Lowest energy at 5 flux quanta per cell in a rectangular lattice with plane group pg

A spinless charge in the infinite plane has H = (−i∇ − A)² + V, with

V = 0.3 C₁ + 0.3 C₂ − 0.1 C₃
C₁ = cos x
C₂ = sin x sin y
C₃ = sin 2x cos y

The coordinates are the phases bᵢ·r of the cell's reciprocal basis, so ∇² = ∂x² + 1.5∂y², with energies in units of ħ²b₁²/2m. Reciprocal vectors G = (h, j) have integer entries, and |G|² = h² + 1.5j². Lengths are in units of 1/b₁. The field B = curl A is uniform, and B times the cell's area is 2π × 5. Bound the bottom E₀ of the spectrum.

Bounds are rounded outwards (lower ones down, upper ones up) unless marked ≈, and the factors exp(−X/2) and √(1 − exp(−X)) below are rounded up. Percentages come from the printed numbers.

The cell's area is 4π²/√1.5, so B ≈ 0.974621002, and without V the Landau levels are (2n + 1)B. Term by term V ≥ −(0.3×1 + 0.3×1 + 0.1×1) = −0.7, and subdividing the cell proves V ≥ v = −0.448. Hence E₀ ≥ B + v ≥ 0.526. By the diamagnetic inequality, E₀ is also at least its value with no field, which plane waves put above −0.053. To mix the two, let K = (−i∇ − A)² ≥ B and write H = 0.9K + (0.1K + V). The bracket is at least the bottom of −0.1∇² + V, which plane waves put above −0.226. So E₀ ≥ 0.9B − 0.226 ≥ 0.651, better than either.

Let P project on the lowest Landau level. It turns a wave exp(iG·r) into exp(−X/2) times a unitary, with X = |G|²/2B. These are the waves of V and V²:

wave | G² | sum of coefficients' sizes ≤ | X | exp(−X/2) ≤
C₁ | 1 | 1 | 0.5130 | 0.774
C₂ | 2.5 | 1 | 1.283 | 0.527
C₃ | 5.5 | 1 | 2.822 | 0.244
C₄ = sin x cos y | 2.5 | 1 | 1.283 | 0.527
C₅ = cos 2x | 4 | 1 | 2.05 | 0.359
C₆ = sin 2x sin y | 5.5 | 1 | 2.822 | 0.244
C₇ = cos 2y | 6 | 1 | 3.08 | 0.215
C₈ = cos x sin 2y | 7 | 1 | 3.59 | 0.167
C₉ = cos 2x cos 2y | 10 | 1 | 5.13 | 0.077
C₁₀ = sin 3x cos y | 10.5 | 1 | 5.39 | 0.068
C₁₁ = cos 3x sin 2y | 15 | 1 | 7.70 | 0.022
C₁₂ = cos 4x | 16 | 1 | 8.21 | 0.017
C₁₃ = cos 4x cos 2y | 22 | 1 | 11.3 | 0.004

So ‖PVP‖ ≤ 0.3×0.774 + 0.3×0.527 + 0.1×0.244 = 0.4147. Each wave leaks out of the level with amplitude √(1 − exp(−X)), so the squared coupling to higher levels is at most (0.3×0.634 + 0.3×0.851 + 0.1×0.97)² ≤ 0.295. It's also at most ‖PV²P‖, and
V² = 0.07 − 0.03 C₄ + 0.0225 C₅ + 0.09 C₆ − 0.02 C₇ − 0.015 C₈ + 0.0225 C₉ − 0.03 C₁₀ + 0.015 C₁₁ − 0.0025 C₁₂ − 0.0025 C₁₃
makes that at most 0.07 + 0.03×0.527 + 0.0225×0.359 + 0.09×0.244 + 0.02×0.215 + 0.015×0.167 + 0.0225×0.077 + 0.03×0.068 + 0.015×0.022 + 0.0025×0.017 + 0.0025×0.004 ≤ 0.127. The two blocks of H are at least B − 0.4147 ≥ 0.5599 and 3B + v ≥ 2.4758. The 2×2 matrix with that diagonal and squared coupling 0.127 gives E₀ ≥ 0.495, which is no improvement. From above, the level's Gaussian state damps each wave by exp(−X). Centred at (5/6, 3/2)π, where C₁ ≈ −0.866, C₂ ≈ −0.500 and C₃ ≈ 0, it gives E₀ ≤ 0.778.

The unitaries for (1, 0) and (0, 1) commute up to exp(±2πi × 1/5), so they reduce to 5×5 clock and shift matrices, times phases exp(iθ₁) and exp(iθ₂). Now let P keep N levels. At each θ, Ritz's method gives an upper bound. Any E < (2N + 1)B + v is a lower one if no eigenvalue falls below it on subtracting [PV²P − (PVP)²]/[(2N + 1)B + v − E] (Schur). The best state's energy is stationary in θ, so a grid of half-spacing δ misses it by at most ½Σ|V(G)|(|h| + |j|)²δ² ≈ 1.20δ², an allowance that the lower bounds include.

N | (2N + 1)B + v | E₀ ≥ | E₀ ≤ | width/(B − E₀) | allowance for θ | time
1 | 2.48 | 0.704 | 0.717 | 4.9% | 0.00016 | 0.4 s
2 | 4.43 | 0.7099 | 0.7144 | 1.7% | 1.8×10⁻⁵ | 1.1 s
4 | 8.32 | 0.71107 | 0.71132 | 0.095% | 1.8×10⁻⁵ | 1.3 s
8 | 16.12 | 0.711106 | 0.711128 | 0.0083% | 1.8×10⁻⁵ | 4.4 s

So 0.711106 ≤ E₀ ≤ 0.711128, and the lattice lowers the energy by between 0.263493 and 0.263516. The lowest level's upper bound alone finds 98% of the proved 0.263493. At other fields:

flux quanta | B | E₀ | B − E₀
0 | 0 | [−0.053, −0.052] | [0.052, 0.053]
3 | 0.5848 | [0.363, 0.365] | [0.219, 0.222]
5 | 0.974621002 | [0.711106, 0.711128] | [0.263493, 0.263516]
10 | 1.9492 | [1.635, 1.637] | [0.312, 0.315]